The order of the low levels of He₂H₂⁴⁺ (R × 5R/4 rectangle, R = 1.5 bohr)

Two electrons move in the continuum around fixed nuclei: He(1), H(1), He(2) and H(2) go round a rectangle, whose side He(1)–H(1) is R and whose side H(1)–He(2) is 5R/4, where R = 1.5. In atomic units Ĥ = h₁ + h₂ + 1/r₁₂, with h = −∇²/2 − 2/r_He(1) − 1/r_H(1) − 2/r_He(2) − 1/r_H(2). Energies omit the nuclear repulsion, 2·2/1.5 + 2·2/1.875 + 1/2.401 + 4/2.401 ≈ 6.882. The point group is C2h, with He(1) at (1.20, 0, 0), H(1) at (0.26, 1.17, 0), He(2) at (−1.20, 0, 0) and H(2) at (−0.26, −1.17, 0). Levels are numbered 1¹Ag, 2¹Ag, … in each sector. How much of their order can be proved?

Bounds are rounded outwards (lower ones down, upper ones up). Gaps come from the printed numbers.

The states of h below −0.92 are counted by the eigenvalues above 1 of its Birman–Schwinger kernel. Expanding that in 2024 Sturmians, with a bound on the rest, shows that eigenvalue number 28 is at most 0.974, so there are only 27: 9×ag + 9×bu + 5×au + 4×bg. Gaussian orbitals |i⟩ approximate those, and 3×bu + 3×ag + 2×bg more allow for correlation. Bounds on their residuals prove h ≥ Σ eᵢ|i⟩⟨i| − 0.92(1 − P), where P projects on all 35. These are the main ones used below, with their radius about the centre of charge, their mean inverse distance from each kind of centre (which shows where they sit) and their e:

orbital | √⟨r²⟩ | ⟨1/r_He(1)⟩ | ⟨1/r_H(1)⟩ | e
1ag | 1.26 | 1.11 | 0.71 | −4.280
1bu | 1.41 | 1.28 | 0.61 | −3.924
2bu | 1.57 | 0.61 | 0.93 | −2.859
2ag | 1.58 | 0.87 | 0.80 | −2.614
1au | 1.8 | 0.59 | 0.56 | −2.369
3ag | 2.2 | 0.55 | 0.58 | −2.002
4ag | 2.3 | 0.54 | 0.50 | −1.890

Without repulsion a configuration has its bare energy, the sum of its e. A state with an electron outside P is only known to lie above −4.280 − 0.92 = −5.200, a ceiling on every bound from these orbitals. Bazley's projection restores part of the repulsion: by Cauchy–Schwarz, 1/r₁₂ is at least the operator that is (Q r₁₂ Q)⁻¹ on a set Q of configurations and 0 elsewhere, so that replacement lowers every level. Here Q holds all 1225 products, and the true Ĥ in the same space gives upper bounds (52 s). Each gap is relative to the level's distance below the one-electron ion at −4.279.

level | leading configuration (uncertified) | its bare energy | lower | upper | gap
1¹Ag | (1ag)² 86% | −4.280 − 4.280 = −8.560 | −7.895 | −7.875 | 0.56%
1³Bu | 1ag 1bu over 99% | −4.280 − 3.924 = −8.204 | −7.736 | −7.729 | 0.20%
1¹Bu | 1ag 1bu 94% | −4.280 − 3.924 = −8.204 | −7.200 | −7.115 | 3.0%
2¹Ag | (1bu)² 77% | −3.924 − 3.924 = −7.848 | −7.031 | −6.961 | 2.6%
2³Bu | 1ag 2bu 98% | −4.280 − 2.859 = −7.139 | −6.616 | −6.598 | 0.78%
2¹Bu | 1ag 2bu 95% | −4.280 − 2.859 = −7.139 | −6.510 | −6.466 | 2.0%
1³Ag | 1ag 2ag 91% | −4.280 − 2.614 = −6.894 | −6.341 | −6.319 | 1.1%
3¹Ag | 1bu 2bu 75% | −3.924 − 2.859 = −6.783 | −6.283 | −6.257 | 1.3%
2³Ag | 1bu 2bu 90% | −3.924 − 2.859 = −6.783 | −6.244 | −6.224 | 1.0%
1³Au | 1ag 1au 97% | −4.280 − 2.369 = −6.649 | −6.148 | −6.128 | 1.1%
4¹Ag | 1ag 2ag 67% | −4.280 − 2.614 = −6.894 | −6.135 | −6.047 | 5.0%
1¹Au | 1ag 1au 94% | −4.280 − 2.369 = −6.649 | −6.084 | −6.044 | 2.3%
3³Bu | 1bu 2ag 97% | −3.924 − 2.614 = −6.538 | −6.016 | −5.997 | 1.1%
3³Ag | 1ag 3ag 86% | −4.280 − 2.002 = −6.282 | −5.834 | −5.820 | 0.91%
3¹Bu | 1bu 2ag 82% | −3.924 − 2.614 = −6.538 | −5.826 | −5.744 | 5.6%
1¹Bg | 1bu 1au 75% | −3.924 − 2.369 = −6.293 | −5.819 | −5.803 | 1.0%
1³Bg | 1bu 1au 86% | −3.924 − 2.369 = −6.293 | −5.807 | −5.790 | 1.1%
5¹Ag | 1ag 3ag 73% | −4.280 − 2.002 = −6.282 | −5.778 | −5.749 | 2.0%
4³Ag | 1ag 4ag 87% | −4.280 − 1.890 = −6.170 | −5.713 | −5.698 | 1.1%

The same calculation puts every other level at −5.664 or above, so exactly 10·1 + 9·3 = 37 states lie lower, counting each level's spin and spatial degeneracy. The proved order is 1¹Ag < 1³Bu < 1¹Bu < 2¹Ag < 2³Bu < 2¹Bu < 1³Ag < 3¹Ag < 2³Ag < {1³Au, 4¹Ag, 1¹Au} < 3³Bu < {3³Ag, 3¹Bu, 1¹Bg, 1³Bg, 5¹Ag} < 4³Ag, with chains of overlapping enclosures in braces. Within braces, 1³Au lies below 1¹Au; 3³Ag lies below 1¹Bg and 1³Bg; 1¹Bg and 1³Bg lie below 5¹Ag. Repulsion puts 2³Ag below 4¹Ag, although 1bu 2bu starts 0.111 above 1ag 2ag.

Separate Temple–Lehmann bounds with correlated Gaussians narrow 1¹Ag to [−7.8774745, −7.8774208], 1³Bu to [−7.7298502, −7.7298323], 1¹Bu to [−7.1262609, −7.1261682] and 2¹Ag to [−6.97049, −6.97017].

Where one configuration makes up at least half of both a triplet and a singlet of the same symmetry, the best of these enclosures test Hund's rule. The means are those of the pure configuration in each spin:

configuration | levels | ⟨r₁₂⟩ | ⟨1/r₁₂⟩ | singlet − triplet | lower level
1ag 1bu | 1³Bu, 1¹Bu | 2.28, 1.12 | 0.482, 1.22 | [0.6035714, 0.6036820] | triplet
1ag 2bu | 2³Bu, 2¹Bu | 2.04, 1.73 | 0.558, 0.736 | [0.088, 0.150] | triplet
1ag 2ag | 1³Ag, 4¹Ag | 1.91, 1.80 | 0.599, 0.818 | [0.184, 0.294] | triplet
1bu 2bu | 2³Ag, 3¹Ag | 2.00, 1.97 | 0.570, 0.626 | [−0.059, −0.013] | singlet
1ag 1au | 1³Au, 1¹Au | 2.13, 1.91 | 0.543, 0.665 | [0.044, 0.104] | triplet
1bu 2ag | 3³Bu, 3¹Bu | 2.15, 1.71 | 0.553, 0.844 | [0.171, 0.272] | triplet
1ag 3ag | 3³Ag, 5¹Ag | 2.38, 2.30 | 0.500, 0.605 | [0.042, 0.085] | triplet
1bu 1au | 1³Bg, 1¹Bg | 2.12, 2.09 | 0.547, 0.602 | [−0.029, 0.004] | undecided